Two electrons in FH₂⁹⁺, with neighbouring nuclei 0.6 bohr apart

Nuclei of charges 9, 1 and 1 are fixed at the corners of an equilateral triangle of side 0.6 bohr. In atomic units and in the continuum, an electron has h = −∇²/2 − Σ Zₖ/rₖ. Bound the lowest level E of H = h₁ + h₂ + 1/r₁₂.

Final and intermediate bounds are rounded outwards (lower ones down, upper ones up). Gaps come from the printed bounds.

1. The united atom. Sharing the kinetic energy and the repulsion as 9/11, 1/11, 1/11 makes H an average of ions of charge 11. Their bare ground state has ⟨r₁₂⟩ = 35/176, so Bazley's projection gives E ≥ −121 + min(176/35, 363/8) = −4059/35 ≥ −115.98.

2. The two lowest levels e₁ and e₂ of h. With K = (κ² − ∇²)/2, each 1/rₖ is K/κ on e^(−κrₖ) and at most K/(2κ) on its K-orthogonal complement (Coulomb Sturmians). In K's inner product their normalized overlap is S = (1 + κd)e^(−κd) at distance d. So h's nth level is at least −κ²/2 if Σ Zₖ + λₙ ≤ 2κ, where λₙ is the nth largest eigenvalue of SₖₗZₗ.
At κ = 10.1, S is at most 0.0165 (d = 0.6), and λ₁ is at most the largest row sum with the weights 1, 0.019, 0.019:
nucleus 1: 9 + 0.038·0.0165 ≤ 9.001
nuclei 2 and 3: 1 + (9.019·0.0165)/0.019 ≤ 8.833
As 11 + 9.001 ≤ 2·10.1, e₁ ≥ −10.1²/2 ≥ −51.01.
At κ = 6.07, S, rounded up by less than 0.001, is 0.122, and by interlacing λ₂ is at most the largest absolute row sum after removing nucleus 1:
nuclei 2 and 3: 1 + 0.122 = 1.122
As 11 + 1.122 ≤ 2·6.07, e₂ ≥ −18.43. Without repulsion, E ≥ −2·51.01 = −102.02.

3. Projecting on the unknown orbital. With Δ = e₂ − e₁, the dipole sum rule limits each coordinate's variance in h's ground state to 1/(2Δ), so ⟨r₁₂⟩ ≤ √(3/Δ) for two electrons in it. Bazley's bound 2e₁ + min(√(Δ/3), Δ) rises with both levels, so their lower bounds may stand in.
E ≥ −2·51.01 + min(√(32.58/3), 32.58) ≥ −98.73.

4. A trial state. Put both electrons in e^(−s) at nucleus 1, with s = 8.7r. Its kinetic energy is (1/2)·8.7², its self-repulsion is (5/8)·8.7, and its potential is 8.7·v(s), with v = 1/s − (1/s + 1)e^(−2s).
Charge 9 at the centre: v = 1.
Charge 2 at distance 0.6: s = 5.22 and v ≥ 0.19153.
So E ≤ 8.7² − 17.4·(9 + 2·0.19153) + (5/8)·8.7 ≤ −82.13.

Result: −98.73 ≤ E ≤ −82.13. Relative to the trial state's total binding, 82.13, the gaps are 41.2% (united atom), 24.2% (no repulsion) and 20.2% (sum rule). A Gaussian basis gives e₁ ≈ −43.84 and e₂ ≈ −14.63 (uncertified), with which step 3 would give −84.56. Every triplet lies above −51.01 − 18.43 = −69.44, so at least 12.69 above E.

Second case. Nuclei of charges 9, 1 and 1 are fixed at the corners of an equilateral triangle of side 1.1 bohr.

1. The united atom. As in the last case.

2. The two lowest levels e₁ and e₂ of h.
At κ = 10.1, S is at most 0.0002 (d = 1.1), and λ₁ is at most the largest row sum with the weights 1, 0.01, 0.01:
nucleus 1: 9 + 0.02·0.0002 ≤ 9.001
nuclei 2 and 3: 1 + (9.01·0.0002)/0.01 ≤ 1.181
As 11 + 9.001 ≤ 2·10.1, e₁ ≥ −10.1²/2 ≥ −51.01.
At κ = 6.01, S, rounded up by less than 0.001, is 0.011, and by interlacing λ₂ is at most the largest absolute row sum after removing nucleus 1:
nuclei 2 and 3: 1 + 0.011 = 1.011
As 11 + 1.011 ≤ 2·6.01, e₂ ≥ −18.07. Without repulsion, E ≥ −2·51.01 = −102.02.

3. Projecting on the unknown orbital.
E ≥ −2·51.01 + min(√(32.94/3), 32.94) ≥ −98.71.

4. A trial state. Put both electrons in e^(−s) at nucleus 1, with s = 8.7r. Its kinetic energy is (1/2)·8.7², its self-repulsion is (5/8)·8.7, and its potential is 8.7·v(s), with v = 1/s − (1/s + 1)e^(−2s).
Charge 9 at the centre: v = 1.
Charge 2 at distance 1.1: s = 9.57 and v ≥ 0.10449.
So E ≤ 8.7² − 17.4·(9 + 2·0.10449) + (5/8)·8.7 ≤ −79.10.

Result: −98.71 ≤ E ≤ −79.10. Relative to the trial state's total binding, 79.10, the gaps are 46.6% (united atom), 29.0% (no repulsion) and 24.8% (sum rule). A Gaussian basis gives e₁ ≈ −42.32 and e₂ ≈ −12.53 (uncertified), with which step 3 would give −81.49. Every triplet lies above −51.01 − 18.07 = −69.08, so at least 10.02 above E.

Third case. Nuclei of charges 9, 1 and 1 are fixed at the corners of an equilateral triangle of side 2 bohr.

1. The united atom. As in the last case.

2. The two lowest levels e₁ and e₂ of h.
At κ = 10.1, S is at most 0.0001 (d = 2), and λ₁ is at most the largest row sum with the weights 1, 0.01, 0.01:
nucleus 1: 9 + 0.02·0.0001 ≤ 9.001
nuclei 2 and 3: 1 + (9.01·0.0001)/0.01 ≤ 1.091
As 11 + 9.001 ≤ 2·10.1, e₁ ≥ −10.1²/2 ≥ −51.01.
At κ = 6.01, S, rounded up by less than 0.001, is 0.001, and by interlacing λ₂ is at most the largest absolute row sum after removing nucleus 1:
nuclei 2 and 3: 1 + 0.001 = 1.001
As 11 + 1.001 ≤ 2·6.01, e₂ ≥ −18.07. Without repulsion, E ≥ −2·51.01 = −102.02.

3. Projecting on the unknown orbital. As in the last case.

4. A trial state. Put both electrons in e^(−s) at nucleus 1, with s = 8.7r. Its kinetic energy is (1/2)·8.7², its self-repulsion is (5/8)·8.7, and its potential is 8.7·v(s), with v = 1/s − (1/s + 1)e^(−2s).
Charge 9 at the centre: v = 1.
Charge 2 at distance 2: s = 17.4 and v ≥ 0.057471.
So E ≤ 8.7² − 17.4·(9 + 2·0.057471) + (5/8)·8.7 ≤ −77.47.

Result: −98.71 ≤ E ≤ −77.47. Relative to the trial state's total binding, 77.47, the gaps are 49.7% (united atom), 31.7% (no repulsion) and 27.4% (sum rule). A Gaussian basis gives e₁ ≈ −41.50 and e₂ ≈ −11.28 (uncertified), with which step 3 would give −79.83. Every triplet lies above −51.01 − 18.07 = −69.08, so at least 8.39 above E.